Whole electrons as constraints: Te₂⁻ as its bond stretches, (13e, 8o)

The bond length is set to r = 2.68, 3.9, 4.6 and 5.4 Å. At each point H is the Coulomb Hamiltonian of 13 electrons in the 8 active orbitals of a ²B₁g CASSCF/def2-SVP (core potential on Te) solution, with 18 inner orbitals (4 ag, 1 b₁g, 2 b₂g, 2 b₃g, 1 au, 4 b₁u, 2 b₂u, 2 b₃u) kept full. The orbitals are instead those of ²B₃g at 2.68, 3.9 and 4.6 Å. This finite model is defined by its integrals in double precision, and its lower bounds say nothing about the continuum.

The active orbitals are rotated to diagonalize their Löwdin population on one side of the bond, A (Te1), assigned to A if that exceeds ½, and made natural within each side. At 5.4 Å, A has orbitals 1, 2, 3 and 4 of these (D2h labels; each is a mixture of the two symmetries shown):
1 (ag/b₁u): Te1 5sσ
2 (ag/b₁u): Te1 5pσ
3 (b₂g/b₃u): Te1 5pπ
4 (b₃g/b₂u): Te1 5pπ
5 (ag/b₁u): Te2 5sσ
6 (ag/b₁u): Te2 5pσ
7 (b₂g/b₃u): Te2 5pπ
8 (b₃g/b₂u): Te2 5pπ

E(r) is H's lowest doublet eigenvalue, in millihartree (mEh) from −534.094 hartree, and the stretching energy is E(5.4 Å) − E(2.68 Å). Do the density-matrix lower bounds share out fractions of an electron, and what does it buy to forbid that?

Energy bounds are rounded outwards (lower ones down, upper ones up). The gaps and percentages that follow come from the printed numbers.

⟨H⟩ is linear in the one- and two-electron density matrices (the moments), so its minimum under conditions that every state obeys is a lower bound, here certified in interval arithmetic. The minimizing moments are called the optimum. With annihilators a, occupations n = a†a and their total N, ⟨B†B⟩ ≥ 0 for any linear combination B of monomials aa (D), a†a† (Q) or a†a (G). For aaa (T1) or a†aa (T2), the three-electron terms cancel in ⟨B†B + BB†⟩ ≥ 0. T2′ is ⟨B†B + CC†⟩ ≥ 0, where C is of type a†aa and B adds single annihilators to it. The moments are averaged over the doublet (Ψ's below, too), and obey the sum rules ⟨S²⟩ = 3/4 and ⟨X(N − 13)⟩ = 0 for X = 1 or a†a.

A count K, meaning a sum of occupations with integer coefficients, has integer eigenvalues, so ⟨(K − j)(K − j − 1)⟩ ≥ 0 for every whole j. This cut is linear in the moments. It says that if ⟨K⟩ has the fractional part f, then K's variance is at least f(1 − f), where G only asks for 0.

Full CI gives a numerically exact trial state Ψ, and a stretching energy of 86.282 mEh. Each lower bound below is followed by its gap to the trial energy, as a share of that. N_A counts the active electrons on A, and is listed by its mean and variance (rounded and uncertified). A ! marks a variance that no state could have.
r | E ≤ | N_A in Ψ | E ≥ by DQG | its N_A | E ≥ by DQG+T1+T2′ | its N_A
2.68 Å | 0.277 | 6.500, 0.470 | −1.709 (2.3%) | 6.500, 0.450 | 0.131 (0.17%) | 6.500, 0.466
3.9 Å | 57.33 | 6.500, 0.278 | 40.00 (20%) | 6.500, 0.107 ! | 42.56 (17%) | 6.500, 0.098 !
4.6 Å | 79.98 | 6.500, 0.256 | 43.4 (42%) | 6.500, 0.025 ! | 44.9 (41%) | 6.500, 0.019 !
5.4 Å | 86.559 | 6.500, 0.250 | 42.7 (51%) | 6.500, 0.004 ! | 43.0 (50%) | 6.500, 0.002 !
So at 5.4 Å, DQG and DQG+T1+T2′ share the charge between the sides as no state or mixture of states could.

At 5.4 Å, Ψ has the leading weights |22122121⟩ 0.248, |21212212⟩ 0.248, |21122221⟩ 0.248, |22212112⟩ 0.248 (digits are occupations), and the mean occupations 2.00, 1.50, 1.50, 1.50, 2.00, 1.50, 1.50, 1.50. The DQG optimum has 2.00, 1.26, 1.62, 1.62, 2.00, 1.26, 1.62, 1.62. Another doublet lies within 1 mEh of Ψ, so a difference in occupations need not be an error. A search over coefficients 0 and ±1 now adds, at first one at a time, cuts that are violated by over 0.001 (n with no arrow counts both spins). Each line describes the optimum under the cuts above it, only the first few are shown, and a sum marked ≈ was taken before rounding. From DQG, each line's cut is the best of up to six tried, except an opening one for N_A.

From DQG, where E ≥ 42.7:
K = N_A = n₁ + n₂ + n₃ + n₄ has the mean 2.000 + 1.260 + 1.620 + 1.620 ≈ 6.500 and, from its terms' variances and covariances, the variance 0.000 + 0.192 + 0.236 + 0.236 + 2(0.000 + 0.000 + 0.000 − 0.093 − 0.093 − 0.144) ≈ 0.004, below 0.500×0.500 = 0.250 (in Ψ, 6.500 and 0.250). Imposing ⟨(K − 6)(K − 7)⟩ ≥ 0 gives E ≥ 85.704, with 98% of the gap closed.
K = n₂ + n₆ has the mean 2.842 and the variance 0.035, below 0.842×0.158 = 0.133 (in Ψ, 3.000 and 0.000). Imposing ⟨(K − 2)(K − 3)⟩ ≥ 0 gives E ≥ 85.829, with 98% of the gap closed so far.

From DQG+T1+T2′, where E ≥ 43.0:
K = N_A = n₁ + n₂ + n₃ + n₄ has the mean 6.500 and the variance 0.002, below 0.500×0.500 = 0.250 (in Ψ, 6.500 and 0.250). Imposing ⟨(K − 6)(K − 7)⟩ ≥ 0 gives E ≥ 86.473, with 99.8% of the gap closed.
K = n₂ + n₆ has the mean 2.929 and the variance 0.021, below 0.929×0.071 = 0.066 (in Ψ, 3.000 and 0.000). Imposing ⟨(K − 2)(K − 3)⟩ ≥ 0 gains next to nothing.

At 3.9 Å, the orbitals are 1 [Te1 5sσ, ag/b₁u], 2 [Te1 5pπ, b₂g/b₃u], 3 [Te1 5pπ, b₃g/b₂u], 4 [Te1 5pσ, ag/b₁u], 5 [Te2 5sσ, ag/b₁u], 6 [Te2 5pπ, b₂g/b₃u], 7 [Te2 5pπ, b₃g/b₂u] and 8 [Te2 5pσ, ag/b₁u], with the first 4 on A. Ψ has the leading weights |22212211⟩ 0.346, |22112221⟩ 0.346, |22122220⟩ 0.141, |22202212⟩ 0.141, and the mean occupations 2.00, 2.00, 1.50, 1.01, 2.00, 2.00, 1.50, 1.01. The DQG optimum has 2.00, 1.89, 1.51, 1.11, 2.00, 1.89, 1.51, 1.11.

From DQG, where E ≥ 40.00:
K = N_A = n₁ + n₂ + n₃ + n₄ has the mean 1.998 + 1.892 + 1.505 + 1.105 ≈ 6.500 and, from its terms' variances and covariances, the variance 0.003 + 0.100 + 0.253 + 0.256 + 2(0.000 + 0.000 − 0.001 − 0.054 − 0.045 − 0.153) ≈ 0.107, below 0.500×0.500 = 0.250 (in Ψ, 6.500 and 0.278). Imposing ⟨(K − 6)(K − 7)⟩ ≥ 0 gives E ≥ 48.27, with 48% of the gap closed.
K = n₁ + n₄ + n₅ + n₈ has the mean 6.036 and the variance 0.016, below 0.036×0.964 = 0.035 (in Ψ, 6.016 and 0.032). Imposing ⟨(K − 6)(K − 7)⟩ ≥ 0 gives E ≥ 48.32, with 48% of the gap closed so far.
K = n₁↑ + n₂ + n₃ + n₄ + n₅↑ has the mean 6.5000 and the variance 0.2481, below 0.5000×0.5000 = 0.2500 (in Ψ, 6.5000 and 0.2784). Imposing ⟨(K − 6)(K − 7)⟩ ≥ 0 gives E ≥ 48.47, with 49% of the gap closed so far.

From DQG+T1+T2′, where E ≥ 42.56:
K = N_A = n₁ + n₂ + n₃ + n₄ has the mean 6.500 and the variance 0.098, below 0.500×0.500 = 0.250 (in Ψ, 6.500 and 0.278). Imposing ⟨(K − 6)(K − 7)⟩ ≥ 0 gives E ≥ 50.76, with 56% of the gap closed.
K = n₁↑ + n₂ + n₃ + n₄ + n₅↑ has the mean 6.5000 and the variance 0.2484, below 0.5000×0.5000 = 0.2500 (in Ψ, 6.5000 and 0.2784). Imposing ⟨(K − 6)(K − 7)⟩ ≥ 0 gives E ≥ 50.87, with 56% of the gap closed so far.

The lower bounds after up to 15 such cuts each (at most 12 a round), with the share of each gap that the cut for N_A alone closes, and that all of them close (– if the search found none violated by over 0.001, or there was no gap):
r | DQG and cuts | N_A alone | all cuts | DQG+T1+T2′ and cuts | N_A alone | all cuts
2.68 Å | −1.709 (2.3%) | – | – | 0.131 (0.17%) | – | –
3.9 Å | 48.47 (10%) | 48% (E ≥ 48.27) | 49% | 50.87 (7.5%) | 56% (E ≥ 50.76) | 56%
4.6 Å | 73.81 (7.2%) | 82% (E ≥ 73.27) | 83% | 74.99 (5.8%) | 86% (E ≥ 74.94) | 86%
5.4 Å | 85.829 (0.85%) | 98% (E ≥ 85.704) | 98% | 86.508 (0.059%) | 99.8% (E ≥ 86.473) | 99.9%

At 5.4 Å, DQG with cuts (1.8 s, the whole search included) is tighter than DQG+T1+T2′ without (2.0 s). In this orbital space the stretching energy is at least 42.7 − 0.277 = 42.423 mEh by DQG, and at least 86.508 − 0.277 = 86.231 by DQG+T1+T2′ and cuts.